A spin glass with local fields on the triangular lattice, repeating every 12 sites

The infinite triangular lattice consists of the integer points (x, y), with metric R² = x² + xy + y². Spins σ = ±1 have H = −Σ J σσ′ − Σ η σ, with bonds on the pairs at R² = 1. The couplings have periods (4,0) and (0,3). Counting x from 0 along each row, the rows y = 0 to 2 of a cell are abcd, efgh, ijkl. Two letters name a bond, which may cross into the next cell. Unless listed, J = 1 and η = 0.

Sample 1: J = −1 on ah, bc, ck, di, eh, fj, gh, kl; η = −1 on g; η = 1 on c, j; η = 2 on a, d, e, i.
Sample 2: J = −1 on bc, cf, eh, el; η = −1 on f, l; η = 1 on g; η = −2 on a, d; η = 2 on e, k.
Sample 3: J = −1 on bc, be, cd, di, el, fi, hl, ij, il; η = −1 on d, h; η = 1 on b; η = −2 on c, f.
Sample 4: J = −1 on ae, bc, dg, fj; η = −1 on c, e, f, h; η = 1 on i; η = 2 on a, d.

Bound each sample's ground-state energy per cell, E₀, over all configurations of the infinite lattice.

Per cell, E = −S + 2W, where S is the sum of the strengths |J| and |η|, and W is that sum over the broken (positive) terms. A loop with a negative product of J, or a path [a…b] with a negative product of J and its two end fields, must break one of these terms. If such loops and paths are weighted so that those through each term add to at most its strength, their total weight is at most W. Those tried here repeat no letter, paths have at most 6 terms, and loops must close in the infinite lattice.

Sample 1 has S = 47. Its shortest candidates have 3 terms ([cg], [dg], [di], [gj], adh, adi, bcf, dgh, dil, ehl, fgj, fij, ghk, hkl), and the best weights give W ≥ 7. Breaking ah, bc, di, fj, gh, hl, g in every cell (a single letter is a field) would pay for these, but gives adhe no break. Allowing up to 4, 5 terms (55, 210 candidates) gives 8, 9.
The certificate puts weight 1 on adh, ehl, fij, ghk, [di], [dg], bfck, [cbe], [ilkj]. So E₀ ≥ −47 + 2·9 = −29.
Setting σ = +1 on the whole cell breaks ah, bc, ck, di, eh, fj, gh, kl, g, so W = 9 and E₀ = −29. The shortest loops and paths proved 78% of W. A ground state can break terms with spare strength only at zero density, and here these are ab, ae, ai, aj, bj, cd, cg, cl, dl, ef, ei, fg, gj, a, e.

Sample 2 has S = 47. Its shortest candidates have 3 terms ([ae], [dg], [ef], [fg], [kl], aeh, bck, cfg, eil), and the best weights give W ≥ 7. Breaking ae, bc, dg, ef, ei, fg, kl in every cell would pay for these, but gives abeh no break. Allowing up to 4 terms (57 candidates) gives 9.
The certificate puts weight 1 on aeh, bck, cfg, eil, [dg], [ef], [kl], [ajk], [abe]. So E₀ ≥ −47 + 2·9 = −29.
Setting σ = −1 on the whole cell breaks bc, cf, eh, el, e, g, k, so W = 9 and E₀ = −29. The shortest loops and paths proved 78% of W. Strength is spare on ad, ai, bf, bj, cd, cl, dh, di, dl, fi, fj, gh, gj, gk, hk, hl, ij, d.

Sample 3 has S = 43. Its shortest candidates have 3 terms ([bf], [cd], abe, adi, aij, bcf, bck, bef, cdg, cdl, efi, hkl), and the best weights give W ≥ 7. Breaking ai, be, bf, bk, cd, ei, hk in every cell would pay for these, but gives bckj no break. Allowing up to 4 terms (42 candidates) gives 8.
The certificate puts weight 1 on aij, abe, bck, efi, [bf], [cd], ehkl, [clh]. So E₀ ≥ −43 + 2·8 = −27.
Setting σ = +1 only on i breaks ai, bc, be, cd, ei, el, hl, b, so W = 8 and E₀ = −27. The shortest loops and paths proved 88% of W. Strength is spare on ad, ah, bj, cf, cg, dg, dh, di, dl, fg, fj, gh, gj, gk, il, jk, f.

Sample 4 has S = 45. Its shortest candidates have 3 terms ([ah], [cd], [dh], [ei], [fi], abe, aeh, bcf, bck, cdg, dgh, fgj, fij), and the best weights give W ≥ 7. Breaking ae, bc, cd, fj, gh, h, i in every cell would pay for these, but gives cgdl no break. Allowing up to 4 terms (58 candidates) gives 8.
The certificate puts weight 1 on abe, bcf, dgh, fgj, [ah], [cd], [fi], [die]. So E₀ ≥ −45 + 2·8 = −29.
Setting σ = +1 on the whole cell breaks ae, bc, dg, fj, c, e, f, h, so W = 8 and E₀ = −29. The shortest loops and paths proved 88% of W. Strength is spare on ad, ai, aj, bj, bk, cg, ck, cl, dl, ef, eh, el, gk, hk, hl, ij, il, jk, kl, a.

All this took 0.3 s, with the cell's loops and paths already listed.